Anticommutation bounds for the Kitaev model in a field on a 12-site fragment of the honeycomb lattice

With Pauli matrices X, Y, Z on 12 sites, H is the sum of
2XᵢXⱼ on i–j = 1–2, 4–7, 6–9, 10–11
YᵢYⱼ on i–j = 3–4, 5–6, 7–10, 11–12
2ZᵢZⱼ on i–j = 1–4, 3–6, 7–8, 9–10
−2Zᵢ on every site
Bound its lowest eigenvalue E₀.

Bounds, including those on the stars' eigenvalues, are rounded outwards (lower ones down, upper ones up). Percentages come from the printed bounds.

The 24 terms alone give E₀ ≥ −20×2 − 4×1 = −44. If strings P anticommute in pairs, (Σ cP)² = Σ c². Split H into such groups, and add up their minima:
  2X₁X₂ − 2Z₁ ≥ −√8
  2X₄X₇ + Y₃Y₄ + 2Z₁Z₄ ≥ −3
  2X₆X₉ + Y₅Y₆ − 2Z₆ ≥ −3
  2X₁₀X₁₁ + Y₁₁Y₁₂ − 2Z₁₁ ≥ −3
  Y₇Y₁₀ + 2Z₇Z₈ ≥ −√5
  the 11 terms left, one by one, ≥ −22
So E₀ ≥ −√8 − 3×3 − √5 − 11×2 ≥ −36.065.

Halving some terms between two groups does better:
  X₁X₂ + 2Z₁Z₄ ≥ −√5
  X₁X₂ − 2Z₂ ≥ −√5
  X₄X₇ + 0.5Y₃Y₄ − 2Z₄ ≥ −√5.25
  X₄X₇ + 0.5Y₇Y₁₀ − 2Z₇ ≥ −√5.25
  X₆X₉ + 0.5Y₅Y₆ + 2Z₃Z₆ ≥ −√5.25
  X₆X₉ + 0.5Y₅Y₆ − 2Z₆ ≥ −√5.25
  X₁₀X₁₁ + 0.5Y₇Y₁₀ + 2Z₉Z₁₀ ≥ −√5.25
  X₁₀X₁₁ + 0.5Y₁₁Y₁₂ − 2Z₁₁ ≥ −√5.25
  0.5Y₃Y₄ − 2Z₃ ≥ −√4.25
  0.5Y₁₁Y₁₂ − 2Z₁₂ ≥ −√4.25
  the 6 terms left, one by one, ≥ −12
So E₀ ≥ −2×√5 − 6×√5.25 − 2×√4.25 − 6×2 ≥ −34.343.

Or split H into stars, each with the field on a site and half of each of its bonds. Their lowest eigenvalues are at least −3.163 for {1,9}, −2.237 for {2}, −3.042 for {3}, −3.202 for {4,6,7,10}, −2.062 for {5,12}, −3 for {8} and −2.292 for {11}, so E₀ ≥ −33.829.

From above, take a stabilizer state with Z₁ = Z₂ = Z₃ = Z₅ = Z₈ = Z₁₀ = Z₁₁ = Z₁₂ = +1 and X₄X₇ = X₆X₉ = −1. The other 14 terms average 0, as each anticommutes with one of these (X₁X₂ with Z₁, X₁₀X₁₁ with Z₁₀, Y₃Y₄ with Z₃, Y₅Y₆ with Z₅, Y₇Y₁₀ with Z₁₀, Y₁₁Y₁₂ with Z₁₁, Z₁Z₄ with X₄X₇, Z₃Z₆ with X₆X₉, …). So E₀ ≤ −10×2 = −20.

A Lanczos vector on 4096 states certifies E₀ ≤ −21.66554. Relative to that upper bound, the groups are 59% off, the stars 56% and the stabilizer state 7.7%. A moment bound minimizes ⟨H⟩ requiring only ⟨O†O⟩ ≥ 0, for O in the span of 1 and:
  the 36 single Paulis (116 moments after symmetry): E₀ ≥ −27.209, 26% off
  the 24 terms, knowing only which anticommute (Lovász): E₀ ≥ −33.668, 55% off
  the terms, with their true products (256 moments): E₀ ≥ −22.319, 3.0% off
  + all strings on a site or bond (960 moments, 0.4 s): E₀ ≥ −21.777, 0.51% off
  + products of touching terms (1197 moments, 0.7 s): E₀ ≥ −21.683, 0.081% off

Uncertified means of each type of term:
term | Lovász | last relaxation | a ground state
XX | −0.315 | −0.700 | −0.701
YY | −0.179 | −0.294 | −0.285
ZZ | −0.942 | 0.056 | 0.087
Z | 0.954 | 0.640 | 0.651